Density-matrix bounds for dicyanoacetylene (C₄N₂) as N1–C1–C2 bends, (6e, 6o)

The model geometry is linear, with these bond lengths in Å: C1–N1, C4–N2 1.15; C1–C2, C3–C4 1.36; C2–C3 1.22. From there the angle N1–C1–C2 is set to θ = 90°, 105°, 120°, 135°, 150°, 165° and 180°, the two arms turning rigidly. At each point H is the Coulomb Hamiltonian of 6 electrons in the 6 natural orbitals of a ¹A′ CASSCF/6-31G solution, with 16 inner orbitals (16 a′) kept full. This finite model is defined by its integrals in double precision, and its lower bounds say nothing about the continuum.

Orbitals at 165° (Cs labels; main atomic weights):
1 (a″): π(C–C); C2/C3 2p 52%, C1/C4 2p 32%
2 (a″): π(C–N); N 2p 46%, C4 2p 25%
3 (a″): mixed π; C2/C3 2p 44%, N1 2p 21%, N2 2p 20%
4 (a″): mixed π; C2/C3 2p 43%, N 2p 39%
5 (a″): π*(C–N); N 2p 43%, C1 2p 26%, C4 2p 26%
6 (a″): π*(C–C); C2/C3 2p 54%, C1/C4 2p 32%

E(θ) is H's lowest singlet eigenvalue, in millihartree (mEh) from −260.152 hartree. The correlation energy will mean its depth below the restricted Hartree–Fock solution of H that is reached from Φ, the closed-shell determinant of these orbitals with most weight in that state. How do the lower bounds hold up along this path, and do MP2 or coupled cluster fall below them?

Energy bounds are rounded outwards (lower ones down, upper ones up), and MP2, CCSD and CCSD(T) energies towards E. The bounds' gaps, and the percentages that follow, come from the printed numbers.

⟨H⟩ is linear in the one- and two-electron density matrices (the moments), so its minimum under conditions that every state obeys is a lower bound, here certified in interval arithmetic. The minimizing moments are called the optimum. With annihilators a, occupations n = a†a and their total N, ⟨B†B⟩ ≥ 0 for any linear combination B of monomials aa (D), a†a† (Q) or a†a (G). For aaa (T1) or a†aa (T2), the three-electron terms cancel in ⟨B†B + BB†⟩ ≥ 0. The moments are spin-invariant, and obey the sum rules ⟨X(N − 6)⟩ = ⟨XS_z⟩ = 0 for X = 1 or a†a.

Full CI gives the trial state Ψ (¹A′), which is numerically exact, so the gaps below are the lower bounds' own slack.
θ | natural occupations | weight of Φ | correlation energy | E ≤
90° | 1.95 1.94 1.90 0.11 0.06 0.04 | 0.90 | 87.1 | 52.629
105° | 1.95 1.94 1.90 0.11 0.06 0.04 | 0.90 | 88.5 | 11.279
120° | 1.95 1.93 1.90 0.11 0.06 0.04 | 0.90 | 89.6 | −27.582
135° | 1.95 1.93 1.90 0.11 0.06 0.04 | 0.89 | 90.2 | −58.159
150° | 1.95 1.93 1.90 0.11 0.06 0.04 | 0.89 | 90.5 | −79.101
165° | 1.95 1.93 1.90 0.11 0.06 0.04 | 0.89 | 90.5 | −90.258
180° | 1.95 1.93 1.90 0.11 0.06 0.04 | 0.89 | 90.5 | −93.174

Lower bounds, with each gap as a share of the correlation energy:
θ | DQ | DQG | DQG+T1 | DQG+T1+T2
90° | −178 (265%) | 49.54 (3.5%) | 52.262 (0.42%) | 52.605 (0.028%)
105° | −250 (295%) | 8.03 (3.7%) | 10.869 (0.46%) | 11.251 (0.032%)
120° | −314 (320%) | −30.95 (3.8%) | −28.029 (0.50%) | −27.614 (0.036%)
135° | −360 (335%) | −61.61 (3.8%) | −58.633 (0.53%) | −58.193 (0.038%)
150° | −390 (344%) | −82.61 (3.9%) | −79.595 (0.55%) | −79.138 (0.041%)
165° | −406 (349%) | −93.79 (3.9%) | −90.764 (0.56%) | −90.296 (0.042%)
180° | −410 (350%) | −96.72 (3.9%) | −93.683 (0.56%) | −93.212 (0.042%)
mean seconds | 0.04 | 0.08 | 0.2 | 1.0

Next is the DQG optimum, uncertified. An eigenvalue is the least value of a condition's mean square over B with coefficients of norm 1 (– if above −10⁻⁵).
θ | DQG gap | largest difference from Ψ's occupations | T1 eigenvalue | T2 eigenvalue | gap closed by T1
90° | 3.089 | 0.0052 | −0.0072 | −0.010 | 88%
105° | 3.249 | 0.0053 | −0.0074 | −0.0099 | 87%
120° | 3.368 | 0.0055 | −0.0075 | −0.0099 | 87%
135° | 3.451 | 0.0057 | −0.0075 | −0.0099 | 86%
150° | 3.509 | 0.0058 | −0.0075 | −0.0099 | 86%
165° | 3.532 | 0.0059 | −0.0075 | −0.0099 | 86%
180° | 3.546 | 0.0059 | −0.0074 | −0.0099 | 86%

At 90°, Ψ has the leading weights |222000⟩ 0.900, |220200⟩ 0.022, |211110⟩ 0.018 (digits are occupations of that point's natural orbitals, in order). The DQG optimum violates T1, for example on orbitals 1 [π(C–N, C–C)], 3, 4 [mixed π] and 6 [π*(C–N, C–C)]. Take B₁ = a₄↓a₃↑a₁↑, B₂ = a₆↑a₃↑a₁↓ and B₃ = a₆↓a₃↑a₁↑ (braces are anticommutators).
rounded mean of | Ψ | DQG
{B₁†, B₁} = n₁↑n₃↑n₄↓ + (1−n₁↑)(1−n₃↑)(1−n₄↓) = 1 − n₁↑ − n₃↑ − n₄↓ + n₁↑n₃↑ + n₁↑n₄↓ + n₃↑n₄↓ | 0.0120 | 0.0124
{B₂†, B₂} = n₁↓n₃↑n₆↑ + (1−n₁↓)(1−n₃↑)(1−n₆↑) | 0.0109 | 0.0057
{B₃†, B₃} = n₁↑n₃↑n₆↓ + (1−n₁↑)(1−n₃↑)(1−n₆↓) | 0.0052 | 0.0028
{B₁†, B₂} = [n₃↑ + (1−n₃↑)]a†₁↑a†₄↓a₆↑a₁↓ = a†₁↑a†₄↓a₆↑a₁↓ | −0.0002 | −0.0002
{B₁†, B₃} = [n₁↑n₃↑ − (1−n₁↑)(1−n₃↑)]a†₄↓a₆↓ = −(1 − n₁↑ − n₃↑)a†₄↓a₆↓ | 0.0052 | 0.0065
{B₂†, B₃} = [n₃↑ + (1−n₃↑)]a†₁↓a†₆↑a₆↓a₁↑ = a†₁↓a†₆↑a₆↓a₁↑ | 0.0020 | 0.0036
For B = B₁ + B₂ − 2B₃, the last column gives ⟨B†B + BB†⟩ = 0.0124 + 0.0057 + 4×0.0028 − 2×0.0002 − 4×0.0065 − 4×0.0036 = −0.0115, against 0.0145 in Ψ. Alone, this 3×3 block, the better of two tried, gives E ≥ 49.56, closing 0.6% of the gap.

At 165°, Ψ has the leading weights |222000⟩ 0.894, |220200⟩ 0.021, |211110⟩ 0.020. The DQG optimum violates T2, for example on orbitals 4 [mixed π], 5 [π*(C–N)] and 6 [π*(C–C)]. Take B₁ = a†₄↓a₆↑a₅↑ and B₂ = a†₆↓a₅↑a₄↑.
rounded mean of | Ψ | DQG
{B₁†, B₁} = (1−n₄↓)n₅↑n₆↑ + n₄↓(1−n₅↑)(1−n₆↑) = n₄↓ − n₄↓n₅↑ − n₄↓n₆↑ + n₅↑n₆↑ | 0.0317 | 0.0394
{B₂†, B₂} = n₄↑n₅↑(1−n₆↓) + (1−n₄↑)(1−n₅↑)n₆↓ | 0.0068 | 0.0023
{B₁†, B₂} = [n₅↑ + (1−n₅↑)]a†₆↑a†₆↓a₄↓a₄↑ = a†₆↑a†₆↓a₄↓a₄↑ | 0.0112 | 0.0141
In the last column the cross term's size exceeds the Cauchy–Schwarz limit √(0.0394×0.0023) = 0.0095. For B = B₁ − 2B₂, ⟨B†B + BB†⟩ = 0.0394 + 4×0.0023 − 4×0.0141 = −0.0078, against 0.0141 in Ψ. Alone, this 2×2 block gains next to nothing.

That optimum also violates T1, for example on orbitals 1 [π(C–C)], 3, 4 [mixed π], 5 [π*(C–N)] and 6 [π*(C–C)]. Take B₁ = a₆↑a₅↑a₃↓ and B₂ = a₅↑a₄↑a₁↓.
rounded mean of | Ψ | DQG
{B₁†, B₁} = n₃↓n₅↑n₆↑ + (1−n₃↓)(1−n₅↑)(1−n₆↑) = 1 − n₃↓ − n₅↑ − n₆↑ + n₃↓n₅↑ + n₃↓n₆↑ + n₅↑n₆↑ | 0.0343 | 0.0381
{B₂†, B₂} = n₁↓n₄↑n₅↑ + (1−n₁↓)(1−n₄↑)(1−n₅↑) | 0.0111 | 0.0058
{B₁†, B₂} = −[n₅↑ + (1−n₅↑)]a†₃↓a†₆↑a₄↑a₁↓ = −a†₃↓a†₆↑a₄↑a₁↓ | 0.0173 | 0.0173
In the last column the cross term's size exceeds the Cauchy–Schwarz limit √(0.0381×0.0058) = 0.0149. For B = B₁ − 2B₂, ⟨B†B + BB†⟩ = 0.0381 + 4×0.0058 − 4×0.0173 = −0.0079, against 0.0095 in Ψ. Alone, this 2×2 block gains next to nothing.

MP2, CCSD (iterated from the CISD amplitudes) and CCSD(T) are floating-point values for the same H, on the restricted Hartree–Fock solution that Φ relaxes to.
θ | HOMO–LUMO gap (hartree) | MP2 | CCSD | CCSD(T)
90° | 0.52 | 90.1 | 52.97 | 52.719
105° | 0.52 | 49.3 | 11.64 | 11.372
120° | 0.51 | 11.0 | −27.21 | −27.484
135° | 0.51 | −19.3 | −57.77 | −58.055
150° | 0.51 | −40.2 | −78.71 | −78.995
165° | 0.51 | −51.4 | −89.86 | −90.151
180° | 0.51 | −54.3 | −92.78 | −93.066
All the values shown lie above the upper bounds, and so above E.

One point's lower bound and another's upper bound enclose E(90°) − E(180°), which the trial energies put at 145.803.
conditions | at least | at most | width over that
DQG | 49.54 − (−93.174) = 142.714 | 52.629 − (−96.72) = 149.349 | 4.6%
DQG+T1 | 52.262 − (−93.174) = 145.436 | 52.629 − (−93.683) = 146.312 | 0.60%
DQG+T1+T2 | 52.605 − (−93.174) = 145.779 | 52.629 − (−93.212) = 145.841 | 0.043%
DQG+T1 proves that 180° is the lowest of these points in this orbital space, whereas DQG cannot rule out 165°.